How many s, p, d and f electrons does I¹⁵⁺ have?

I¹⁵⁺ (strontium-like iodine) has 38 electrons and a fixed nucleus, with H = Σᵢ(−½∇ᵢ² − 53/rᵢ) + W (continuum, nonrelativistic, atomic units), where W sums 1/rᵢⱼ over 703 pairs. Let n count the electrons with orbital angular momentum l. Bound ⟨n⟩ in an exact ground state, of energy E.

Bounds are rounded outwards (lower ones down, upper ones up). The gap and percentages come from the printed numbers.

The Hartree–Fock determinant [Kr] 4d² ³F gives E ≤ −6836. So for any number t, a lower bound L on H + tn gives, in the ground state, t⟨n⟩ ≥ L − E ≥ L + 6836. Smearing the 38 electrons to Gaussians of width s lowers their repulsion, and their difference from a screening charge (charges q shaped like exp(−r²/a²)) has a positive Coulomb energy. Dropping that square gives Onsager's inequality W ≥ Σᵢu(rᵢ) − D, with u(r) = maxₛ[Σq erf(r/√(a² + s²))/r − 1/(√(2π)s)] and D = ΣΣqq′/√(π(a² + a′²)). That leaves independent electrons, whose lowest levels we add up. At t = 0, (q, a) = (1.7, 0.028), (6.1, 0.082), (16.9, 0.23), (13.2, 0.6) gives D ≤ 2168.74 (the unrounded sum of self-energies near 41.2, 181, 495, 116 and cross terms near 135, 140, 42.2, 476, 150, 392). At a few radii, with one term for each Gaussian and the smeared electron's self-energy last, adding the terms as rounded:

r | best s | u(r) | screened charge 53 − ru
0.02 | 0.021 | 49 + 80 + 82 + 25 − 19 = 217 | 48.7
0.05 | 0.030 | 31.1 + 71.0 + 81.0 + 24.7 − 13.3 = 194.5 | 43.3
0.1 | 0.045 | 16.9 + 53.0 + 76.7 + 24.5 − 8.9 = 162.2 | 36.8
0.2 | 0.075 | 8.5 + 30.2 + 64.0 + 23.8 − 5.3 = 121.2 | 28.8
0.5 | 0.18 | 3.40 + 12.20 + 33.28 + 19.56 − 2.22 = 66.22 | 19.9
1 | 0.38 | 1.70 + 6.10 + 16.88 + 12.59 − 1.05 = 36.22 | 16.8
2 | 0.87 | 0.85 + 3.05 + 8.44 + 6.55 − 0.46 = 18.43 | 16.1

Lower bounds on the filled levels of −½∇² − 53/r + u are 1s² −1193.90, 2s² −194.66, 2p⁶ −184.95, 3s² −50.73, 3p⁶ −46.48, 3d¹⁰ −38.37, 4s² −18.74, 4p⁶ −17.09, 4d² −14.15, so E ≥ −4819.18 − 2168.74 ≥ −6988. That gap, 152 or 2.2% of the upper bound's size, gets divided by t, so t can't be small, while a large t distorts the atom.

The term tn shifts every level of one l by t, so t > 0 bounds the count from below and t < 0 from above. Each time the screening is refitted and the levels are refilled. An l that the determinant leaves empty is only lowered. The table has the best t of a round series, and, if that gives information, a smaller and a larger one.

l | t | L | count
s | 70 | −6625 | ≥ 3.0
s | 150 | −6305 | ≥ 3.5
s | 300 | −5933 | ≥ 3.0
s | −20 | −7207 | ≤ 18.6
s | −50 | −7697 | ≤ 17.3
s | −100 | −9007 | ≤ 21.8
p | 20 | −6731 | ≥ 5.2
p | 50 | −6451 | ≥ 7.7
p | 100 | −6151 | ≥ 6.8
p | −20 | −7396 | ≤ 28.0
p | −50 | −8128 | ≤ 25.9
p | −100 | −9781 | ≤ 29.5
d | 15 | −6831 | ≥ 0.3
d | 30 | −6684 | ≥ 5.0
d | 70 | −6659 | ≥ 2.5
d | −20 | −7361 | ≤ 26.3
d | −50 | −8006 | ≤ 23.4
d | −100 | −9403 | ≤ 25.7
f | −15 | −7076 | ≤ 16.0
f | −30 | −7229 | ≤ 13.1
f | −70 | −8071 | ≤ 17.7

With the s levels raised by 150, (q, a) = (1.8, 0.029), (6, 0.084), (15.2, 0.22), (14.9, 0.61) gives D ≤ 2100.44 and, per electron, the lower bounds 1s² −1047.10, 2p⁶ −187.66, 3p⁶ −48.38, 2s² −47.29, 3d¹⁰ −40.40, 4p⁶ −17.71, 4d⁶ −14.75, so H + tn ≥ −4203.78 − 2100.44 ≥ −6305. Compared with t = 0, the filling has 4 more in 4d, with 2 fewer in 3s and 2 fewer in 4s. Hence the s count is ≥ (−6305 + 6836)/150 ≥ 3.5.

With the p levels raised by 50, (q, a) = (1.9, 0.029), (6.7, 0.093), (11, 0.21), (18.3, 0.59) gives D ≤ 1980.08 and, per electron, the lower bounds 1s² −1204.14, 2s² −202.70, 2p⁶ −143.40, 3s² −55.68, 3d¹⁰ −44.00, 4s² −20.23, 4d¹⁰ −15.61, 4f⁴ −12.08, so H + tn ≥ −4470.32 − 1980.08 ≥ −6451. Compared with t = 0, the filling has 8 more in 4d and 4 more in 4f, with 6 fewer in 3p and 6 fewer in 4p. Hence the p count is ≥ (−6451 + 6836)/50 ≥ 7.7.

With the d levels raised by 30, (q, a) = (2, 0.03), (6.1, 0.085), (14.4, 0.23), (15.3, 0.59) gives D ≤ 2070.55 and, per electron, the lower bounds 1s² −1197.77, 2s² −199.04, 2p⁶ −189.38, 3s² −53.23, 3p⁶ −49.08, 4s² −19.50, 4p⁶ −17.85, 3d¹⁰ −11.36, 4f² −11.33, so H + tn ≥ −4613.20 − 2070.55 ≥ −6684. Compared with t = 0, the filling has 2 more in 4f, with 2 fewer in 4d. Hence the d count is ≥ (−6684 + 6836)/30 ≥ 5.0.

Taking the best rows, and that each count lies between 0 and 38:

l | determinant | certified
s | 2 + 2 + 2 + 2 | 3.5 to 17.3
p | 6 + 6 + 6 | 7.7 to 25.9
d | 10 + 2 | 5.0 to 23.4
f | 0 | 0.0 to 13.1

The lower bounds account for 16.2 of the 38 electrons, or 43%. The table shows a positive mean count for s, p and d, and leaves that open for f.